Does a stack of six dielectric layers reflect at every angle up to 45°?

An infinite stack of period 1 has thicknesses d = 0.05, 0.25, 0.05, 0.3, 0.3 and 0.05 and permittivities ε = 10, 2, 4, 8, 5 and 12.5. Let ν be the period over the vacuum wavelength, and λ = (2πν)². Light that has angle θ in vacuum obeys −(p u′)′ = λ w u, with p = 1 and w = ε − sin²θ for TE waves, or p = 1/ε and w = 1 − sin²θ/ε for TM waves. The first gap runs from ν₁ to ν₂. Is any frequency in it for both polarizations and all θ ≤ 45°?

Bounds are rounded outwards (lower ones down, upper ones up). Percentages come from the printed numbers.

As θ grows w falls, so by min–max every edge rises, and only ν₂ at 0° and ν₁ at 45° matter. At 0° the two polarizations have the same bands, so start there with TE. The edges are the two lowest antiperiodic eigenvalues λⱼ = 1/xⱼ, and by Hadamard's theorem the period's transfer matrix has (2 + tr T)/4 = Π(1 − λxⱼ). A layer with r = d/p, m = wd and φ² = λrm multiplies (u, pu′) by [[cos φ, r sin φ/φ], [−λm sin φ/φ, cos φ]]. The running product T is a power series with exact rational coefficients, shown here cut short and rounded:

through layer | r | m | T₁₁ | T₁₂ | T₂₁ | T₂₂
1 | 0.05 | 0.5 | 1 − 0.0125λ + 2.6042×10⁻⁵λ² | 0.05 − 0.00020833λ | −0.5λ + 0.0020833λ² | 1 − 0.0125λ + 2.6042×10⁻⁵λ²
2 | 0.25 | 0.5 | 1 − 0.2λ + 0.0045833λ² | 0.3 − 0.011667λ | −λ + 0.05λ² | 1 − 0.1λ + 0.0020833λ²
3 | 0.05 | 0.2 | 1 − 0.255λ + 0.0081708λ² | 0.35 − 0.01825λ | −1.2λ + 0.095333λ² | 1 − 0.165λ + 0.0050208λ²
4 | 0.3 | 2.4 | 1 − 0.975λ + 0.19337λ² | 0.65 − 0.22975λ | −3.6λ + 1.4273λ² | 1 − 1.365λ + 0.23062λ²
5 | 0.3 | 1.5 | 1 − 2.28λ + 0.93038λ² | 0.95 − 0.808λ | −5.1λ + 3.8123λ² | 1 − 2.565λ + 0.96393λ²
6 | 0.05 | 0.625 | 1 − 2.5506λ + 1.1580λ² | 1 − 0.95135λ | −5.725λ + 5.3203λ² | 1 − 3.1744λ + 1.5121λ²

The full, unrounded product has
(2 + tr T)/4 ≈ 1 − 1.43125 λ + 0.6675346 λ² − 0.1209759 λ³ + 0.01159543 λ⁴ − 0.0006877628 λ⁵ + …

The xⱼ are the Green's operator's eigenvalues, all positive, and Newton's identities give its traces sₙ = Σ xⱼⁿ:
s₁ = Σr Σm/4 = 1×5.725/4 = 1.43125
s₂ ≈ 1.43125 s₁ − 0.6675346 × 2 ≈ 0.7134074
s₃ ≈ 1.43125 s₂ − 0.6675346 s₁ + 0.1209759 × 3 ≈ 0.4285831
s₄ ≈ 1.43125 s₃ − 0.6675346 s₂ + 0.1209759 s₁ − 0.01159543 × 4 ≈ 0.2639505
s₅ ≈ 1.43125 s₄ − 0.6675346 s₃ + 0.1209759 s₂ − 0.01159543 s₁ + 0.0006877628 × 5 ≈ 0.1648331

Since x₁ ≤ s₁, ν₁ ≥ 0.133 (Lyapunov, Krein). The ratio sₙ/sₙ₋₁ bounds x₁ from below, being a weighted mean of the xⱼ. Likewise the roots of (s₃ − xs₂)(s₅ − xs₄) = (s₄ − xs₃)² are Ritz values, and bound x₁ and x₂ from below. From these s₂ to s₅, x² − 0.967032x + 0.210964 ≈ 0, so x₁ ≥ 0.63459 and x₂ ≥ 0.332. Each leaves less of s₅ for the other: x₁⁵ + x₂⁵ ≤ s₅, with x₂ ≤ x₁, gives x₁ ≤ 0.69384 and x₂ ≤ 0.574. The exact traces confirm all four. Without rounding, in terms of ν = 1/(2π√x), and ending at other traces, against a true gap of about 0.02694 (uncertified, from the roots of 2 + tr T):

last trace | ν₁ | ν₂ | share of the gap proved
1 | ≥ 0.133 | ≥ 0.188 | none
2 | [0.173, 0.226] | ≥ 0.205 | none
3 | [0.183, 0.206] | ≥ 0.206 | none
4 | [0.187, 0.203] | [0.207, 0.595] | 14.8%
5 | [0.1910, 0.1998] | [0.210, 0.277] | 37.9%
6 | [0.1943, 0.1964] | [0.217, 0.229] | 76.5%
7 | [0.19517, 0.19541] | [0.2213, 0.2230] | 96.1%
8 | [0.195268, 0.195293] | [0.22209, 0.22232] | 99.5%
9 | [0.1952782, 0.1952808] | [0.222199, 0.222229] | 99.9%

For TM at 45°:

through layer | r | m | T₁₁ | T₁₂ | T₂₁ | T₂₂
1 | 0.5 | 0.0475 | 1 − 0.011875λ + 2.3503×10⁻⁵λ² | 0.5 − 0.0019792λ | −0.0475λ + 0.00018802λ² | 1 − 0.011875λ + 2.3503×10⁻⁵λ²
2 | 0.5 | 0.1875 | 1 − 0.0825λ + 0.0014115λ² | 1 − 0.039167λ | −0.235λ + 0.0075708λ² | 1 − 0.1525λ + 0.0027823λ²
3 | 0.2 | 0.04375 | 1 − 0.133875λ + 0.0033583λ² | 1.2 − 0.074333λ | −0.27875λ + 0.012272λ² | 1 − 0.200625λ + 0.0052300λ²
4 | 2.4 | 0.28125 | 1 − 1.1404λ + 0.17224λ² | 3.6 − 1.2308λ | −0.56λ + 0.17564λ² | 1 − 0.875625λ + 0.15080λ²
5 | 1.5 | 0.27 | 1 − 2.1829λ + 0.73017λ² | 5.1 − 3.3745λ | −0.83λ + 0.61517λ² | 1 − 2.0501λ + 0.73288λ²
6 | 0.625 | 0.048 | 1 − 2.7166λ + 1.1500λ² | 5.725 − 4.7355λ | −0.878λ + 0.73264λ² | 1 − 2.3099λ + 0.92687λ²

The full, unrounded product has
(2 + tr T)/4 ≈ 1 − 1.2566375 λ + 0.5192239 λ² − 0.08401225 λ³ + 0.007210381 λ⁴ − 0.0003833544 λ⁵ + …

s₁ = Σr Σm/4 = 5.725×0.878/4 = 1.2566375
s₂ ≈ 1.2566375 s₁ − 0.5192239 × 2 ≈ 0.5406900
s₃ ≈ 1.2566375 s₂ − 0.5192239 s₁ + 0.08401225 × 3 ≈ 0.2790119
s₄ ≈ 1.2566375 s₃ − 0.5192239 s₂ + 0.08401225 s₁ − 0.007210381 × 4 ≈ 0.1466091
s₅ ≈ 1.2566375 s₄ − 0.5192239 s₃ + 0.08401225 s₂ − 0.007210381 s₁ + 0.0003833544 × 5 ≈ 0.07764537

From these s₂ to s₅, x² − 0.756725x + 0.119341 ≈ 0, so x₁ ≥ 0.53269 and x₂ ≥ 0.224. Then x₁ ≤ 0.59895 and x₂ ≤ 0.511. The exact traces confirm all four. Without rounding, in terms of ν = 1/(2π√x), and ending at other traces, against a true gap of about 0.019505:

last trace | ν₁ | ν₂ | share of the gap proved
1 | ≥ 0.141 | ≥ 0.200 | none
2 | [0.185, 0.243] | ≥ 0.220 | none
3 | [0.196, 0.222] | ≥ 0.220 | none
4 | [0.202, 0.220] | [0.221, 0.740] | 5.13%
5 | [0.205, 0.219] | [0.222, 0.337] | 15.4%
6 | [0.2101, 0.2153] | [0.226, 0.245] | 54.9%
7 | [0.21242, 0.21317] | [0.2308, 0.2337] | 90.4%
8 | [0.212734, 0.212817] | [0.23208, 0.23245] | 98.8%
9 | [0.2127685, 0.2127774] | [0.232252, 0.232299] | 99.8%

So ν₁ at 45° lies in [0.2127685, 0.2127774] for TM, and nine traces likewise put it in [0.20313, 0.20314] for TE, against [0.222199, 0.222229] for ν₂ at 0°. Hence 0.2127774 < ν < 0.222199 is in the gap throughout, which is 35% of the gap proved at 0°.